Moment hierarchy for a compass-type model on the J₁–J₂ diamond lattice, K = (1, 0.2, 1)

Spins 1/2 with Pauli matrices σ = (X, Y, Z) sit on the infinite J₁–J₂ diamond lattice. Its 3D cell has two sites (A1, A2), and A2(1,0,0) is A2 shifted by (1,0,0) cells. Each cell's 16 bonds form three symmetry classes:
class 1, K₁ = 1: x-bonds A1–A2, A1–A2(1,0,0), A1–A2(0,1,0), A1–A2(0,0,−1) (first neighbours, making a connected net)
class 2, K₂ = 0.2: y-bonds A1–A1(1,0,0), A2–A2(0,1,1); z-bonds A1–A1(0,1,1), A2–A2(1,0,0) (second neighbours, making sheets)
class 3, K₃ = 1: y-bonds A1–A1(0,0,1), A1–A1(1,−1,0), A2–A2(0,1,0), A2–A2(1,0,1); z-bonds A1–A1(0,1,0), A1–A1(1,0,1), A2–A2(0,0,1), A2–A2(1,−1,0) (second neighbours, making separate nets)
H = Σ K σᵞᵢσᵞⱼ counts each bond once. Here γ is the bond's own axis. Bound the ground-state energy per site, e.

Bounds and proved ranges are rounded outwards (lower ends down, upper ends up). Gaps and percentages come from the printed numbers.

Let k₁, k₂, k₃ be the means of ⟨σᵞσᵞ⟩ over each class. Then e = 2k₁ + 0.4 k₂ + 4k₃. A symmetry that permutes the bonds' axes permutes X, Y and Z with them, by a rotation that includes time reversal if the permutation is odd. Squares give a first bound. Products are symmetrized, so that anticommuting strings cancel, and a string outside H is bounded by ±1.
Call A1 site 0 and A2, A2(1,0,0), A2(0,1,0), A2(0,0,−1), A1(1,0,0), A1(−1,0,0), A1(0,1,1), A1(0,−1,−1), A1(0,0,1), A1(0,0,−1), A1(1,−1,0), A1(−1,1,0), A1(0,1,0), A1(0,−1,0), A1(1,0,1), A1(−1,0,−1) sites 1 to 16, with T₁ = X₀X₁+X₀X₂+X₀X₃+X₀X₄, T₂ = Y₀Y₅+Y₀Y₆+Z₀Z₇+Z₀Z₈ and T₃ = Y₀Y₉+Y₀Y₁₀+Y₀Y₁₁+Y₀Y₁₂+Z₀Z₁₃+Z₀Z₁₄+Z₀Z₁₅+Z₀Z₁₆. For V = 7.4 + T₁ + 0.2 T₂ + T₃,
  0 ≤ V² = 54.76 + 14.8 T₁ + 2.96 T₂ + 14.8 T₃ + T₁² + 0.4 T₁T₂ + 2T₁T₃ + 0.04 T₂² + 0.4 T₂T₃ + T₃².
On average T₁ = 4k₁, T₂ = 4k₂, T₃ = 8k₃, T₁² ≤ 16, T₁T₂ = 0, T₁T₃ = 0, T₂² ≤ 8, T₂T₃ ≤ 16 and T₃² ≤ 32, so 59.2 k₁ + 11.84 k₂ + 118.4 k₃ ≥ −109.48.
Multiplying by 0.03378 gives e ≥ −3.69824 + R, with the remainder R = 0.00023 k₁ + 0.00005 k₂ + 0.00045 k₃ (rounded away from zero). Since k₁ ≥ −1, k₂ ≥ −1 and k₃ ≥ −1, R ≥ −0.00073. So e ≥ −3.6990.

Any state bounds e from above. These repeat a unit along the given cell vectors, perhaps with commuting or disjoint gates on top, so that interval arithmetic can evaluate them on the infinite lattice.
optimized unit | repeated by | e ≤
four unentangled spins | (1,0,1) (1,−1,−1) (0,1,0) | −2.2 + 10⁻⁶
four spins with 32 commuting gates exp(−iθSᶻSᶻ), one a bond, in local axes | (1,0,1) (1,−1,−1) (0,1,0) | −2.3733
one 16-site and one 4-site cluster | (2,−1,2) (1,2,1) (1,−1,−1) | −2.3082
one 12-site cluster joined by three 4-site gates | (2,0,0) (1,−1,1) (0,1,2) | −2.3598

The matrix ⟨P†Q⟩ over any list of operators is positive semidefinite in every state. A ground state averaged over symmetries keeps its energy, so entries can be equated under translations and 8 point operations, and many vanish or coincide by spin symmetries and time reversal. Optimizing over the remaining entries, or moments, is a semidefinite program, whose dual certificate is verified in interval arithmetic. The list is centred on A1, with 1 included, and reach is the sum of an operator's sites' distances from the centre, in bonds. For example, with A1, A2, A1(1,0,0), A1(0,1,1) as sites 0 to 3, the matrix's real part includes
P \ Q | X₀ | X₁ | iY₀Z₃ | iZ₀Y₂
X₀ | 1 | k₁ | −k₂ | k₂
X₁ | k₁ | 1 | 0 | 0
iY₀Z₃ | −k₂ | 0 | 1 | 0
iZ₀Y₂ | k₂ | 0 | 0 | 1

rung | operators added (how many) | moments | e ≥ | relative gap to −2.3733 | uncertified k₁, k₂, k₃ | seconds
1 | X, Y, Z to reach 1 (51); H's own bond strings to reach 1 (16) | 33 | −3.6987 | 56% | −0.54, −0.59, −0.59 | <0.1
2 | X, Y, Z to reach 3 (717); H's own bond strings to reach 2 (58) | 790 | −3.6987 | 56% | −0.54, −0.59, −0.59 | 2
3 | other Pauli strings on bonds to reach 1 (128) | 991 | −2.5729 | 8.4% | −0.22, −0.36, −0.50 | 4
4 | H's own bond strings to reach 4 (424) | 5048 | −2.5729 | 8.4% | −0.22, −0.36, −0.50 | 52

Starting from rung 3's −2.5729, each group of operators is either dropped or extended by one shell:
operators | e ≥ if dropped | next reach (how many) | moments | e ≥ if extended
X, Y, Z | −2.9399 | not run | – | –
H's own bond strings | −2.5729 | 3 (214) | 2680 | −2.5729
other Pauli strings on bonds | −3.6987 | not run | – | –
Dropping other Pauli strings on bonds costs most, 1.1258 or 564% of that rung's gap.

Rung 3 raises the −3.6990 worked out above to −2.5729, with a separate certificate that isn't printed. So −2.5729 ≤ e ≤ −2.3733, which is 0.1733 to 0.3729 below the unentangled state's −2.2. Minimizing and maximizing a mean under rung 3 and e ≤ −2.3733 bounds it too.
symmetry-averaged mean | rung 4, uncertified | best trial state | proved range
k₁ | −0.219 | −0.061 | −0.849 to 0.015
k₂ | −0.356 | −0.467 | −0.555 to 0.187
k₃ | −0.498 | −0.516 | −0.569 to −0.162

At other values of K₃, rung 3 and a state with commuting gates, its repeating unit and angles chosen afresh for each row, give these bounds, beside the rung's uncertified means:
K₃ | e ≥ | e ≤ | relative gap | k₁ | k₂ | k₃
0.25 | −2.0247 | −2.0213 | 0.17% | −0.99 | −0.03 | −0.04
0.5 | −2.0857 | −2.0695 | 0.78% | −0.95 | −0.04 | −0.09
0.75 | −2.2131 | −2.1475 | 3.1% | −0.81 | −0.09 | −0.19
1.25 | −3.0921 | −2.9424 | 5.1% | −0.14 | −0.38 | −0.53
1.5 | −3.6296 | −3.4569 | 5.0% | −0.11 | −0.37 | −0.54
2 | −4.7264 | −4.4652 | 5.8% | −0.08 | −0.34 | −0.55